Making a bootstrap see the offset charge of a loop of three Josephson junctions

Superconducting islands 1 and 2 and the ground, 0, are joined by the junctions 1–0 (area 0.5), 1–2 (two pairs at a time, flux phase π) and 2–0. A junction of the default area, 1, has capacitance C and Josephson energy 1, in units of e²/2C. H = 4(n − g)ᵀc⁻¹(n − g) + V, where c is the capacitance matrix in units of C, nⱼ = −i ∂/∂φⱼ counts Cooper pairs, with no cut-off, the offset charges are g = (0.4, 0.75), and
  V = −0.5 cos φ₁ − cos φ₂ + cos(2φ₁ − 2φ₂).
Bound the ground energy E₀.

Bounds, including those on the charging energy, ε and the shift, are rounded outwards (lower ones down, upper ones up). Gaps and percentages come from the printed numbers.

Here c = [1.5, −1; −1, 2], so the charging energy at g = 0 is 4n₁² + 4n₁n₂ + 3n₂². With the offsets it is 4n₁² + 4n₁n₂ + 3n₂² − 6.2n₁ − 6.1n₂ + 3.5275. With uⱼ = exp(iφⱼ), n − g has the same commutators as n, so squares alone can't prove more than the ground energy at g = 0. But charges are integers, which makes each of these products P nonnegative:
  n₁(n₁ − 1), n₂(n₂ − 1), (n₁ + n₂ − 1)(n₁ + n₂ − 2), (n₁ − n₂)(n₁ − n₂ + 1)

Subtracting
  1.6n₁(n₁ − 1)
leaves the charging energy 2.4n₁² + 4n₁n₂ + 3n₂² − 4.6n₁ − 6.1n₂ + 3.5275, which is at least 0.36 for all real n. Its offset can only raise the energy, so E₀ ≥ 0.36 + min ε, where ε is the local energy of any exp F under 2.4n₁² + 4n₁n₂ + 3n₂² + V. Take
  F = 0.14 cos φ₁ + 0.25 cos φ₂ − 0.15 cos(2φ₁ − 2φ₂)
  ∂₁F = −0.14 sin φ₁ + 0.3 sin(2φ₁ − 2φ₂)
  ∂₂F = −0.25 sin φ₂ − 0.3 sin(2φ₁ − 2φ₂)
  ε = −0.18027 − 0.164 cos φ₁ − 0.25 cos φ₂ + 0.02352 cos 2φ₁ + 0.07 cos(φ₁ + φ₂) − 0.07 cos(φ₁ − φ₂) + 0.09375 cos 2φ₂ + 0.075 cos(2φ₁ − φ₂) + 0.0168 cos(φ₁ − 2φ₂) + 0.16 cos(2φ₁ − 2φ₂) − 0.0168 cos(3φ₁ − 2φ₂) − 0.075 cos(2φ₁ − 3φ₂) + 0.063 cos(4φ₁ − 4φ₂)
A sum of squares proves ε ≥ −0.63, so E₀ ≥ −0.27. On the charge states (0, 0), (0, 1), (0, 2), (1, 0), (1, 1),
  H = [3.5275, −0.5, 0, −0.25, 0; −0.5, 0.4275, −0.5, 0, −0.25; 0, −0.5, 3.3275, 0, 0; −0.25, 0, 0, 1.3275, −0.5; 0, −0.25, 0, −0.5, 2.2275],
and the vector (0.16, 1, 0.16, 0.11, 0.15) gives E₀ ≤ 0.230.

Level L imposes ⟨O†O⟩ ≥ 0 on products of up to L of V's exponentials, or up to L − 1 and one charge, and ⟨O†PO⟩ ≥ 0 on products of up to L − 1. The duals are checked exactly. The gap is the distance to the best upper bound, relative to the shift E₀(g) − E₀(0) ≈ 0.404.

L | free moments | lower bound without P | with P | gap | seconds
1 | 23 | −0.52 | −0.32 | 1.2 | 0.03
2 | 138 | −0.2368 | 0.1593 | 0.031 | 0.6

A trial state with all |nⱼ| ≤ 15 gives E₀ ≤ 0.172. At g = 0, the last bound without P and a similar trial state put E₀(0) in [−0.2368, −0.2325], so the shift lies in [0.3918, 0.4088]. At level 2 the heaviest term with P is about 2.0 O†PO, with P = n₁(n₁ − 1) and O ≈ 1 + 0.1u₁²u₂⁻², rounded to tenths and without any smaller terms.

kept at level 2 (selected cases) | lower bound | part of the full gain
no P | −0.2368 | 0%
only ⟨P⟩ ≥ 0 | 0.0659 | 76.4%
only single islands' P | 0.1586 | 99.8%
only P = n₁(n₁ − 1) | 0.1586 | 99.8%
only P = n₂(n₂ − 1) | −0.1360 | 25.4%
only P = (n₁ + n₂ − 1)(n₁ + n₂ − 2) | −0.1913 | 11.5%
everything | 0.1593 | 100%

The last optimum without P has ⟨n⟩ = g, and its least ⟨P⟩ is ⟨n₁(n₁ − 1)⟩ = −0.22, which no integer charge allows.

As the first offset varies, with the products P shifted to follow it:

g₁ | E₀, from level 2 and a trial state
0 | [−0.0994, −0.0905]
0.2 | [−0.1043, −0.0967]
0.6 | [0.429, 0.468]
0.8 | [0.1466, 0.1562]